Rotational levels of ⁹Be¹⁹F⁺ up to J = 80

For the ¹Σ⁺ state of ⁹Be¹⁹F⁺, let ρ = r/(1.327 Å) > 0 be the scaled bond length and z = 1 − 1/ρ. At rotational quantum number J, in cm⁻¹,

H_J = 1.566(−d²/dρ² + J(J + 1)/ρ²) + V, V = 321200z² − 185000z³ − 193000z⁴ − 144000z⁵ + 2100000z⁶.

The constant B = 1.566 belongs to the reduced mass 6.1126 u. V was fitted to CCSD(T)/def2-TZVPP energies from 1.11 to 1.70 Å (rms error 5 cm⁻¹ about its unrounded minimum) and made to keep a single well outside that range; the rounded numbers define H_J.

Bound the lowest eigenvalue E(J) for J ≤ 80, and the rotational constant B₀ = 1.566⟨1/ρ²⟩ of the J = 0 state. All claims are about this model, not about experiment.

Bounds, including the coefficients of linear ones, the range of B₀'s percentage change and any figure marked "at least", are rounded outwards (lower ones down, upper ones up). Gaps and percentages come from the printed numbers.

By Sturm's theorem V ≥ 258400(z − 0.0002)² − 0.1 for all z < 1. The right side is Kratzer's potential, 258400/ρ² − 516696.6/ρ + 258296.6. Its 1/ρ² term joins the centrifugal one, leaving a Coulomb problem at any J. With g = 258400/1.566 = 165006.386 and n = ½ + √(g + (J + ½)²),

E(J) ≥ 258400·0.9998²·(1 − g/n²) − 0.1.

At J = 0, n = 406.710088 and E ≥ 634; at J = 80, n = 414.609449 and E ≥ 10359. The curve 256000(z + 0.001)² − 2, also under V and with its own g = 163473.819, gives a lower bound β on the next level when n is raised by 1.

Trial functions ρ^p exp(−bρ) have rational moments. For J = 0 take p = 451.4 and b = 450, so that (902.8 − k)⟨zᵏ⁺¹⟩ = (2.8 − 2k)⟨zᵏ⟩ + k⟨zᵏ⁻¹⟩ and ⟨z⟩ = 0.00310, ⟨z²⟩ = 0.00111164, ⟨z³⟩ = 5.41×10⁻⁶, ⟨z⁴⟩ = 3.69×10⁻⁶, ⟨z⁵⟩ = 2.72×10⁻⁹ and ⟨z⁶⟩ = 2.05×10⁻⁸. The kinetic energy is 1.566·450²/901.8 = 351.647 and ⟨V⟩ = 357.060 − 1.000 − 0.712 − 0.0004 + 0.043. The sum ε, rounded up below, is an upper bound, and with the variance σ² Temple's lower bound is ε − σ²/(β − ε).

J | Kratzer's bound | p | b | ε | σ² | β | Temple's bound
0 | 634 | 451.4 | 450 | 707.04 | 297 | 1891 | 706.78
20 | 1288 | 452.4 | 450 | 1359.98 | 284 | 2541 | 1359.73
40 | 3167 | 451 | 446 | 3241.42 | 289 | 4410 | 3241.16
60 | 6219 | 449.4 | 440 | 6307.22 | 292 | 7446 | 6306.95
80 | 10359 | 446.5 | 431 | 10485.46 | 296 | 11564 | 10485.17

At J = 80 the gap between the bounds, relative to the rotational energy 9778, is 1.3% with Kratzer's curve (200 ms) and 0.0030% with Temple's (60 ms, given β). Mixing in the powers ρ^(p−2) to ρ^(p+2) gives [10485.37784, 10485.37794], or 1.0×10⁻⁶% (4 ms, given β, p and b), and with ρ^(p−4) to ρ^(p+4) the gap is 1.0×10⁻⁷% (7 ms). Those nine functions give 706.96857 ≤ E(0) ≤ 706.96858, 1359.90738 ≤ E(20) ≤ 1359.90739, 3241.34014 ≤ E(40) ≤ 3241.34015, 6307.14117 ≤ E(60) ≤ 6307.14118 and 10485.37792 ≤ E(80) ≤ 10485.37793.

H_J is linear in λ = J(J + 1), so E is a minimum of linear functions and concave in λ. It lies above the chord from λ = 0 to 6480, and below the line given by the J = 0 trial function, whose ⟨1/ρ²⟩ is 900²/(902.8·901.8). For all 81 values of J at once,

706.96 + 1.50901λ ≤ E(J) ≤ 707.04 + 1.55803λ.

At J = 40 (λ = 1640) this reads 3181.7364 ≤ E ≤ 3262.2092. The chord loses 60 there, against 74 for Kratzer's curve.

B₀ is the slope at λ = 0, so it lies between the slopes of the chords on either side. The operator is just as well defined for the unphysical λ = ±¼. Thirteen functions give E ≥ 706.57911943 at λ = −¼, E ≤ 706.96857425 at 0 and E ≥ 707.35802809 at ¼, so 1.5578153 ≤ B₀ ≤ 1.5578193. Zero-point motion thus changes the rotational constant of ⁹Be¹⁹F⁺ by −0.5227% to −0.5223%. Dunham's first-order estimate, with ω = 2√(1.566·321200) and a₁ = −185000/321200 − 2, is B + 3B²(1 + a₁)/ω = 1.55782594, too high by at least 6.6×10⁻⁶.

Concavity also makes the rigid rotor E(0) + B₀λ an upper bound. Its certified excess, beside the usual centrifugal estimate (1.566²/321200)λ², is:

J | excess | estimate
20 | [1.3436, 1.3454] | 1.34681
40 | [20.4455, 20.4521] | 20.5350
60 | [101.431, 101.447] | 102.275
80 | [316.233, 316.260] | 320.60

At J = 80 the estimate is too high by at least 4.3.

Gaps and ratios use the printed bounds unless stated. Intermediate decimals and uncertified values are each rounded from full precision.